Boundary terms in a cluster bound for the ionic Hubbard model on the diamond lattice at n = 1

Spin-½ electrons move on an infinite three-dimensional lattice with sites A and B in each cell. Each cell's bonds, with the far end's cell offset in brackets, are A–B, B–A(1,0,0), B–A(0,1,0), B–A(0,0,1). Each site has four bonds.

  H = −Σ_bonds t T_ij + Σ_sites [(U/2) q_i² + ε q_i],

with T_ij = Σ_σ (c†_iσ c_jσ + h.c.) and q_i = n_i − 1. Here t = 1 and U = 4; ε = 1 on A; ε = −1 on B. There is n = 1 electron per site, and e is the ground-state energy per site.

Take the cluster A001 B001 B010 A011, with sites numbered 1 to 4 in that order. Sites are named by position, so B100 is site B of cell (1,0,0). Which equalities between the means of equivalent operators raise its lower bound on e most, starting from equal weights?

Bounds are rounded outwards (lower ones down, upper ones up). Gaps and percentages come from the printed numbers.

Averaging a ground state over the lattice's symmetries keeps its energy and gives equivalent terms equal means. So if a cluster operator h has the same total coefficient, for each type of term, as one cell of H − μ Σ q_i, then 2e = ⟨h⟩, which is at least the lowest level λ of h over all sectors of particle number and Sᶻ. Each bound has its own best μ, and a cluster's means refer to a mixture of the lowest states of h with the right density. The cluster has the bonds 12 24 34. Equal weights give
  h = −(4/3)(T_12 + T_24 + T_34) + (q_1² + q_2² + q_3² + q_4²) + 0.5(q_1 + q_4) − 0.5(q_2 + q_3) − μ[0.5(q_1 + q_2 + q_3 + q_4)],
and e ≥ −2.2232 at μ ≈ 0.00. The largest sector has 36 states. Some of the means that should agree are (uncertified)
  q_1² 0.376, q_4² 0.397;
  q_1 −0.201, q_4 −0.156;
  q_2² 0.397, q_3² 0.376;
  q_2 0.156, q_3 0.201;
  T_12 1.684, T_24 0.857, T_34 1.684.

Upper bounds come from trial states. Uncorrelated sites, filled at random so as to minimize just the on-site terms, have energy 0. A Hartree–Fock state (local spins up to 0.22, hardly any net spin) gives e ≤ −0.9600. Separate rods holding 3/4 of the bonds, in matrix-product states of bond dimension 50, give e ≤ −0.7671. A gap is the distance from a lower bound to −0.9600, relative to the energy 0.9600 gained over the uncorrelated sites.

If operators F and G are equivalent in the lattice, a multiple of F − G may be added to h, and the best one forces ⟨F⟩ = ⟨G⟩. We write S_i for the spin at i, X_ij = Σ_σ (c†_iσ c_jσ + h.c.)(n_i,−σ − ½) and Y_ij = Σ_σ (c†_iσ c_jσ + h.c.)(n_i,−σ − n_j,−σ)². For the five types of operator whose means disagree most, among simple ones on up to three orbitals, imposing just the most violated relation gives
  Y_34 − Y_24, with mean 0.987: e ≥ −2.1023;
  T_34 − T_24, with mean 0.827: e ≥ −2.1131;
  q_4² T_12 − q_1² T_24, with mean 0.320: e ≥ −2.1750;
  q_2² T_34 − q_3² T_24, with mean 0.320: e ≥ −2.1750;
  S_2·S_4 − S_1·S_2, with mean 0.291: e ≥ −2.1151.
Each step below makes such trials and keeps the best, reoptimizing all coefficients. An arrow is a translation, and ~ another symmetry.
step | F | G | their sites | ⟨F⟩, ⟨G⟩ before | both after | lower bound | its rise as a share of the starting gap
1 | Y_34 | Y_24 | B010 A011 ~ B001 A011 | 1.540, 0.553 | 1.047 | −2.1023 | 10%
2 | q_2² | q_3² | B001 → B010 | 0.422, 0.311 | 0.399 | −2.0895 | 1.0%
3 | q_3 | q_2 | B010 → B001 | 0.297, 0.117 | 0.180 | −2.0639 | 2.0%
4 | T_34 | T_12 | B010 A011 ~ A001 B001 | 1.361, 1.286 | 1.337 | −2.0541 | 0.8%
5 | q_4² T_12 | q_1² T_24 | A011 A001 B001 ~ A001 B001 A011 | 0.541, 0.502 | 0.528 | −2.0534 | 0.1%
6 | q_4 T_12 | q_1 T_24 | A011 A001 B001 ~ A001 B001 A011 | −0.225, −0.282 | −0.252 | −2.0522 | 0.1%
7 | S_2·S_4 | S_1·S_2 | B001 A011 ~ A001 B001 | −0.239, −0.256 | −0.248 | −2.0502 | 0.2%
8 | X_42 | X_43 | A011 B001 ~ A011 B010 | −0.148, −0.165 | −0.157 | −2.0497 | 0.04%

At step 4 the largest mismatch, 0.093 between q_4 T_12 and q_1 T_24, would have gained 0.0022, against 0.0098 for the one kept. Steps 1, 5, 6, 7 and 8 bring in operators that h did not contain. Rounded to three decimals, the final certificate, at μ = 0.444, adds to h
  0.334(Y_34 − Y_24) + 0.57(q_2² − q_3²) + 0.296(q_3 − q_2) − 0.216(T_34 − T_12) + 0.444(q_4² T_12 − q_1² T_24) + 0.338(q_4 T_12 − q_1 T_24) + 0.441(S_2·S_4 − S_1·S_2) + 0.119(X_42 − X_43).
With 0, 1, 2, … electrons the lowest levels are about 4.89, 1.03, −2.36, −3.41, −4.099, −3.98, −3.71, −0.37, 3.11. The proved minimum gives e ≥ −4.0994/2 = −2.0497.

Optimizing the weights of H's terms imposes 6 relations and gives −2.0499. Whole families, with P_ij = c†_i↑ c†_i↓ c_j↓ c_j↑ + h.c., S_ij = ½ c†_i σ c_j + h.c. (σ being the Pauli matrices) and R_kij = c†_k↑ c†_k↓ (c_i↓ c_j↑ + c_j↓ c_i↑) + h.c., add to that:
family | more relations | lower bound | share of that gap closed
+ the families on up to two orbitals together | 22 | −2.0497 | 0.02%
+ the families on up to three orbitals together | 34 | −2.0497 | 0.02%
The families X_ij, q_i q_j², R_kij, q_k S_i·S_j, Y_ij, q_k T_ij, S_k·S_ij, q_i q_j, S_i·S_j, P_ij, q_i² q_j², q_k² T_ij and q_k² S_i·S_j, with 34 relations in all, gain next to nothing alone and have no row. The last row took <0.1 s from a warm start, and the eight chosen relations reach 100% of its gain over their starting point.

The gap 1.0897 of the best bound splits among the terms of H by the difference of their uncertified means:
term | coefficient per site | mean in the bound | in the best trial state | part of the gap
q_i² on A | 1 | 0.3967 | 0.4252 | 0.029
q_i on A | 0.5 | −0.1763 | −0.2135 | −0.019
q_i² on B | 1 | 0.3967 | 0.4252 | 0.029
q_i on B | −0.5 | 0.1763 | 0.2135 | −0.019
T_ij | −2 | 1.3334 | 0.7985 | 1.070

Result: −2.0497 ≤ e ≤ −0.9600, a gap of 114%. The lower bound comes from step 8, as worked above.